Bose–Hubbard model on the kagome lattice at filling 1

Each site of the infinite kagome lattice (corner-sharing triangles) holds any number of bosons, n = b†b. A site has 4 neighbours.
H = −Σ_⟨ij⟩ K_ij + Σ u_i, with K_ij = b_i†b_j + h.c. and u = 10n(n − 1).
Bound e, the lowest energy per site at mean density ⟨n⟩ = 1.

Bounds and percentage ranges are rounded outwards (lower ends down, upper ends up). Gaps and other percentages come from the printed numbers.

Anderson's bound writes H as a sum of overlapping cluster Hamiltonians h, each at least its lowest level. A chemical potential handles the density: replacing u by v = u − 1.2n shifts e by −1.2. Each h conserves N = Σ n, so small N can be diagonalized (levels at or near the minimum are rounded down, to certified floors). For the tail of large N, h is bounded by a sum of one-site floors, since ±K_ij ≤ n_i + n_j.
A bond has h = −K₁₂ + ¼(v₁ + v₂). On |1, 1⟩, |2, 0⟩ (symmetrized) it is [−0.6, −2; −2, 4.4]. For N = 0…2 the lowest levels are 0, −1.3, −1.3016. For whole n the floor is 2.5n² − 3.8n ≥ 3n − 4.3 on each end, so h ≥ 3N − 8.6, which is at least 0.4 from N = 3 on. So e ≥ 1.2 + 2 × (−1.3016) ≥ −1.404.

For the star of bonds around a site, let h be 0.72u − 6.01n at the centre, plus the mean of 0.28u − 1.17n − 2K over its 4 neighbours. For N = 0…9 the lowest levels are 0, −6.18, −6.826, −7.324, −7.669, −7.8231, −7.277, −6.462, −5.405, −4.068. For whole n the floor is 7.2n² − 15.21n ≥ 2n − 10.01 on the centre and 0.7n² − 1.4925n ≥ 2n − 4.185 on each of 4 tips, so h ≥ 2N − 26.75, which is at least −6.75 from N = 10 on. The stars add up to H with u replaced by u − 7.18n, so e ≥ 7.18 − 7.8231 ≥ −0.644.

Trial states bound e from above. The best Gutzwiller product of one-site states that was found has probabilities P(0), P(1), … ≈ 0.041, 0.919, 0.040, <0.001, … with |⟨b⟩| = 0.47. From its unrounded amplitudes, on-site energy 0.815 and hopping −0.882 give e ≤ −0.067. Products of clusters of 2 sites, holding 1/4 of the bonds, give −0.134. Those of 3 sites, holding 1/2 of the bonds, give −0.232. A pair gas starts from n = 1 everywhere, with energy 0. Exciting a bond to (|2, 0⟩ + |0, 2⟩)/√2 costs Δ = 20, with matrix element τ = 2. Let ψ be the square root of a distribution that excites disjoint bonds with weight y² each, y = 0.094. As ψ ≥ 0 and no off-diagonal element of H is positive, other hops can be dropped, and a bond that is excited with probability w adds at most w(Δ − 2τ/y). The monomer–dimer recursion gives w ≥ 0.008325. With 2 bonds per site that adds at most −0.375, so e ≤ −0.375.

In the table, a cluster's bonds first have equal weights within a class, each with its share of its ends. Then each u, n and bond gets its own weight. The chemical potential is optimized for every entry. Sectors up to the listed N are certified one by one, on symmetric states, which hold the lowest level by Perron–Frobenius. A double star is a bond and every bond that touches it. A star's rim is the bonds among its tips. 'With all neighbours' adds every adjacent site, and all bonds among them. Gaps from the reweighted bounds to −0.375 are relative to T = 0.709, the size of the retained hopping energy in the pair gas.
clusters | sites | N ≤ | states in the largest sector | e ≥ (equal) | e ≥ (reweighted) | gap | seconds
bonds | 2 | 24 | 13 | −1.404 | −1.404 | 145% | 0.1
triangles | 3 | 6 | 7 | −0.969 | −0.969 | 84% | 0.06
stars | 5 | 9 | 71 | −0.716 | −0.644 | 38% | 0.1
stars with their rims | 5 | 9 | 127 | −0.760 | −0.644 | 38% | 0.1
double stars | 7 | 15 | 9176 | −0.654 | −0.575 | 28% | 4
bonds with all neighbours | 7 | 15 | 9176 | −0.702 | −0.575 | 28% | 4
triangles with all neighbours | 9 | 19 | 74856 | −0.681 | −0.532 | 22% | 73

Once averaged over the lattice's symmetries, a state has the same ⟨n⟩, ⟨u⟩ and ⟨K⟩ throughout each class, and reweighting exploits that. The optimum of the equally weighted triangles with all neighbours has these uncertified averages:
part | averages | its best share of the class's u or K
α: 3 sites of degree 4 | ⟨n⟩ = 1.00, ⟨u⟩ = 0.802 | 0.89
β: 6 sites of degree 2 | ⟨n⟩ = 1.00, ⟨u⟩ = 0.760 | 0.11
3 bonds α–α | ⟨K⟩ = 0.55 | 0.49
6 bonds α–β | ⟨K⟩ = 0.73 | 0.51
3 bonds β–β | ⟨K⟩ = 0.91 | <0.01
After reweighting, ⟨u⟩ = 0.751 on sites and ⟨K⟩ = 0.64 to 0.74 on bonds. Leaving the weights of n, of u or of the bonds unoptimized gives −0.609, −0.652 or −0.681. With all weights free, also making equivalent sites agree on every P(n) up to n = 4 adds nothing visible. At the reweighted optimum (−0.532) the 9-site cluster has N = 9. Thus −0.532 ≤ e ≤ −0.375, and the Gutzwiller bound is too high by 43% to 66% of T.

With the hopping scaled by s, using reweighted stars:
s | e ≥ | Gutzwiller e ≤ | its largest |⟨b⟩|
1/4 | −0.029 | 0.000 | 0
1/2 | −0.128 | 0.000 | 0
3/4 | −0.324 | 0.000 | 0
5/4 | −1.094 | −0.413 | 0.67
3/2 | −1.663 | −0.934 | 0.76
2 | −3.053 | −2.254 | 0.85
As e is concave in s, the true hopping energy at s = 1 is at least (−1.663 + 0.375)/0.5 = −2.576 and at most (−0.375 + 0.128)/0.5 = −0.494.